Ground state of 15 particles with the Riesz repulsion 1/r² on an open cylinder

15 identical classical particles lie on the cylinder ρ = 1, 0 ≤ z ≤ 1 (ρ is the distance from the z axis). Each of the 105 pairs adds v = 1/r², with r the straight-line distance. Enclose the lowest energy E₀ over all configurations.

Bounds are rounded outwards (lower ones down, upper ones up) after allowing for numerical error, which can move even a round value. Gaps come from the printed bounds, and shares of the gap are rounded so that they add up.

The tangent in r² at r = 1.64 gives v ≥ 0.7436 − 0.13824r² (rounded outwards). All points lie in a ball of squared radius 1.25, so Σ_pairs r² ≤ 281.25, and E₀ ≥ 39.1. A regular 15-gon at ρ = 1 has the distances 0.416, 0.813, 1.176, 1.486, 1.732, 1.902, 1.989. Unrounded, they give v = 5.7834, 1.5112, 0.72361, 0.45268, 0.33333, 0.27639, 0.25276, so E₀ ≤ 140.1.

The best of 600 numerical descents (point group C1), with its particles grouped by place on the meridian, and with distances and energies from the unrounded positions:
particles | ρ | z | azimuths φ (°) | nearest r | Σv within
8 | 1 | 0 | 0 45 90 135 180 225 270 315 | 0.76 to 0.77 | 21.00052
7 | 1 | 1 | 3 55 106 158 209 260 312 | 0.87 | 14.00020
Pairs between rows add 25.04260. The total, verified and rounded up, gives E₀ ≤ 60.0434.

Let K(x, x′) = Σ_m K_m(s, s′) cos m(φ − φ′), s being the place on the meridian. If each K_m is a positive semidefinite form in a few functions of s, then Σ_ij K, with i = j included, is a sum of squares. Subtracting it and sharing the one-body terms among the pairs gives E₀ ≥ 105 min [v − 2K(x, x′) + W(x) + W(x′)] with W = −K(x, x)/14. With functions adapted to the trial configuration above, a semidefinite program picks K at sampled positions, and the minimum is then bounded rigorously on small cells that cover all positions. Its dual, the relaxed optimum, is a pair distribution that no configuration need have. The table gives its (uncertified) particle count and mean z in zones cut midway between the rows above. Gaps are relative to 15a|v′(a)| = 50.9, with a = 0.768 the median nearest distance.
functions for m = 0, 1, … | relaxed optimum | lower bound | gap | seconds
3 2 1 | 7.42 at ≈0, 7.58 at 1 | 48.2 | 23% | 5.0
4 2 2 2 1 | 7.49 at ≈0, 7.51 at 1 | 56.62 | 6.7% | 4.9
5 3 3 3 3 2 2 | 7.5 at ≈0, 7.5 at 1 | 59.652 | 0.77% | 5.9
6 5 5 4 4 4 4 3 2 2 1 | 7.5 at ≈0, 7.5 at 1 | 59.685 | 0.70% | 5.2
8 7 6 6 6 6 6 5 5 4 4 3 3 2 1 | 7.5 at ≈0, 7.5 at 1 | 59.7298 | 0.62% | 7.6

A harmonic costs nothing on a thin ring where its own sum vanishes. On the trial's largest row, the unrounded angles give Σ_ij cos m(φ − φ′) = 0.0003, 2×10⁻⁷, 0, 0, 0, 2×10⁻⁷, 0.02, 63.96, 0.03, 2×10⁻⁵, 1×10⁻⁸, 0, 0, 2×10⁻⁶ for m = 1 to 14. Of the best kernel's gap of 0.3136 (with shares from unrounded values), 69% is the trial's Σ_ij K, led by m = 0 (64%) and m = 7 (5%). Passing from sampled positions to whole cells loses 1%, and the rest is pairs above the minimum.

The number n of particles with z < 0.5 is 8 in the trial and 7.5 in the best kernel's relaxed optimum. Once n is fixed, pairs with two, one or no particles there can have separate minima. For n = 8 a new kernel gives 28 × 0.6655229 + 56 × 0.5849971 + 21 × 0.4116311 ≥ 60.0387. One more kernel is made for n = 0 to 7 together and one for n = 9 to 15 together (15 s in all), and each n takes the best bound from any kernel, the earlier ones included:
n | E, at least
0 to 5 | 63.3135
6 | 61.7277
7 | 60.0378
8 | 60.0387
9 | 62.3199
10 | 64.8465
11 to 15 | 67.2867
Bounds above 60.0434 rule out all but n = 7 and 8 for a ground state. In all, 60.0378 ≤ E₀ ≤ 60.0434, a gap of 0.011% against the tangent's 41%.